Which solvable potential comes closest to a Coulomb, logarithmic and linear potential for bottom–charm mesons?

In the continuum in three dimensions, H = −0.4∇² + V(r), in GeV and GeV⁻¹, for a reduced mass of 1.25, with V(r) = −0.25/r + 0.2 ln r + 0.1r. With n radial nodes, bound the levels (n = 0, ℓ = 0), (n = 1, ℓ = 0), (n = 0, ℓ = 2) and (n = 1, ℓ = 1) by pointwise comparison with solvable potentials. Errors, in brackets, are relative to the kinetic energy.

Bounds are rounded outwards (lower ones down, upper ones up). Errors and the gap come from the printed numbers.

Let U be V plus the centrifugal term. If U − W ≥ c everywhere, min–max puts each level above c plus W's level, and U − W ≤ c puts it below. Each c is proved in interval arithmetic, for rounded parameters. Only some of the forms tried are listed. On each side the last is the best, leaving aside any that barely improves on a simpler one. Errors are measured from the middle of the node count's interval.

For n = 0, ℓ = 0, U = −0.25/r + 0.2 ln r + 0.1r, and a validated node count gives 0.3168 < E < 0.3169, with a kinetic energy near 0.286.
- The Coulomb form, W = 0.4[s(s − 1)/r² − b/r], has the level 0.4[−b²/(2n + 2s)²]. With s = 1 and b = 1.63: W = −0.652/r and U − W ≥ 0.4912, tightest at r ≈ 1.2. Adding 0.4[−(1.63/2)²] ≈ −0.2657 gives E ≥ 0.225 (32%).
- The Pöschl–Teller form, W = 0.4[α²s(s − 1)/sinh²(αr) − α²b(b + 1) sech²(αr)], has the level 0.4[−α²(b − s − 2n)²] if b > s + 2n. With α = 0.66, s = 0.79 and b = 1.78: W = −0.028906416/sinh²(0.66r) − 0.862209216 sech²(0.66r) and U − W ≥ 0.4375, tightest at r ≈ 0.44 and 2.0. Adding 0.4[−(0.66·0.99)²] ≈ −0.1708 gives E ≥ 0.266 (18%).
- From below, the search found no gain from moving s away from 1 in the Coulomb form.
- The oscillator form, W = 0.4[s(s − 1)/r² + b²r²], has the level 0.4[b(4n + 2s + 1)]. With s = 1 and b = 0.437: W = 0.0763876r² and U − W ≤ −0.0885, tightest at r ≈ 1.8. Adding 0.4[0.437·3] ≈ 0.5244 gives E ≤ 0.436 (42%).
- The trigonometric Rosen–Morse form, W = 0.4[s(s − 1)α²/sin²(αr) − bα cot(αr)], has the level 0.4[−b²/(2n + 2s)² + α²(n + s)²] inside a wall at π/α. With α = 0.63, s = 1.14 and b = 1.5: W = 0.025338096/sin²(0.63r) − 0.378 cot(0.63r) and U − W ≤ 0.3086, tightest at r ≈ 0.54 and 2.2. Adding 0.4[0.7182² − (1.5/2.28)²] ≈ 0.0332 gives E ≤ 0.342 (8.8%).
- From above, the search found no gain from moving s away from 1 in the oscillator form.
The gap is 27%. This is how far the two best curves lie from U:
r | 0.38 | 0.83 | 1.5 | 2.5 | 3.6
probability inside r | 2% | 15% | 48% | 85% | 98%
Pöschl–Teller, below | 0.009 | 0.042 | 0.016 | 0.019 | 0.140
trigonometric Rosen–Morse, above | 0.024 | 0.010 | 0.010 | 0.002 | 0.122

For n = 1, ℓ = 0, U = −0.25/r + 0.2 ln r + 0.1r, and a validated node count gives 0.7840 < E < 0.7841, with a kinetic energy near 0.332.
- Coulomb, with s = 1 and b = 3.29: W = −1.316/r and U − W ≥ 0.8592, tightest at r ≈ 2.4. Adding 0.4[−(3.29/4)²] ≈ −0.2706 gives E ≥ 0.588 (59%).
- Pöschl–Teller, with α = 0.35, s = 0.75 and b = 4.5: W = −0.0091875/sinh²(0.35r) − 1.21275 sech²(0.35r) and U − W ≥ 0.8794, tightest at r ≈ 0.45 and 4.0. Adding 0.4[−(0.35·1.75)²] ≈ −0.1501 gives E ≥ 0.729 (17%).
- Oscillator, with s = 1 and b = 0.232: W = 0.0215296r² and U − W ≤ 0.2707, tightest at r ≈ 3.9. Adding 0.4[0.232·7] ≈ 0.6496 gives E ≤ 0.921 (41%).
- Trigonometric Rosen–Morse, with α = 0.39, s = 1.35 and b = 2.42: W = 0.0287469/sin²(0.39r) − 0.37752 cot(0.39r) and U − W ≤ 0.5952, tightest at r ≈ 0.67 and 4.5. Adding 0.4[0.9165² − (2.42/4.7)²] ≈ 0.2299 gives E ≤ 0.826 (13%).

For n = 0, ℓ = 2, U = −0.25/r + 0.2 ln r + 0.1r + 2.4/r², and a validated node count gives 0.87967 < E < 0.87968, with a kinetic energy near 0.324.
- Coulomb, with s = 3 and b = 5.3: W = 2.4/r² − 2.12/r and U − W ≥ 1.1346, tightest at r ≈ 3.4. Adding 0.4[−(5.3/6)²] ≈ −0.3121 gives E ≥ 0.822 (18%).
- Pöschl–Teller, with α = 0.17, s = 2.61 and b = 9.3: W = 0.048576276/sinh²(0.17r) − 1.1073324 sech²(0.17r) and U − W ≥ 1.39305, tightest at r ≈ 2.5 and 4.8. Adding 0.4[−(0.17·6.69)²] ≈ −0.51738 gives E ≥ 0.8756 (1.3%).
- Oscillator, with s = 3 and b = 0.234: W = 2.4/r² + 0.0219024r² and U − W ≤ 0.2651, tightest at r ≈ 3.9. Adding 0.4[0.234·7] ≈ 0.6552 gives E ≤ 0.921 (13%).
- Trigonometric Rosen–Morse, with α = 0.26, s = 3.61 and b = 5.3: W = 0.254773584/sin²(0.26r) − 0.5512 cot(0.26r) and U − W ≤ 0.74696, tightest at r ≈ 2.3 and 4.7. Adding 0.4[0.9386² − (5.3/7.22)²] ≈ 0.136843 gives E ≤ 0.8839 (1.3%).

For n = 1, ℓ = 1, U = −0.25/r + 0.2 ln r + 0.1r + 0.8/r², and a validated node count gives 0.9920 < E < 0.9921, with a kinetic energy near 0.358.
- Coulomb, with s = 2 and b = 5.23: W = 0.8/r² − 2.092/r and U − W ≥ 1.1265, tightest at r ≈ 3.4. Adding 0.4[−(5.23/6)²] ≈ −0.3039 gives E ≥ 0.822 (48%).
- Pöschl–Teller, with α = 0.19, s = 1.68 and b = 8.66: W = 0.016496256/sinh²(0.19r) − 1.207986864 sech²(0.19r) and U − W ≥ 1.3346, tightest at r ≈ 1.4 and 5.5. Adding 0.4[−(0.19·4.98)²] ≈ −0.3581 gives E ≥ 0.976 (4.5%).
- Oscillator, with s = 2 and b = 0.2: W = 0.8/r² + 0.016r² and U − W ≤ 0.3731, tightest at r ≈ 4.8. Adding 0.4[0.2·9] ≈ 0.7200 gives E ≤ 1.094 (28%).
- Trigonometric Rosen–Morse, with α = 0.28, s = 2.57 and b = 4.39: W = 0.126534464/sin²(0.28r) − 0.49168 cot(0.28r) and U − W ≤ 0.7605, tightest at r ≈ 1.5 and 5.5. Adding 0.4[0.9996² − (4.39/7.14)²] ≈ 0.2485 gives E ≤ 1.009 (4.7%).

By these comparisons, the step from (n = 1, ℓ = 0) up to (n = 0, ℓ = 2) is between 0.04 and 0.16, which proves their order.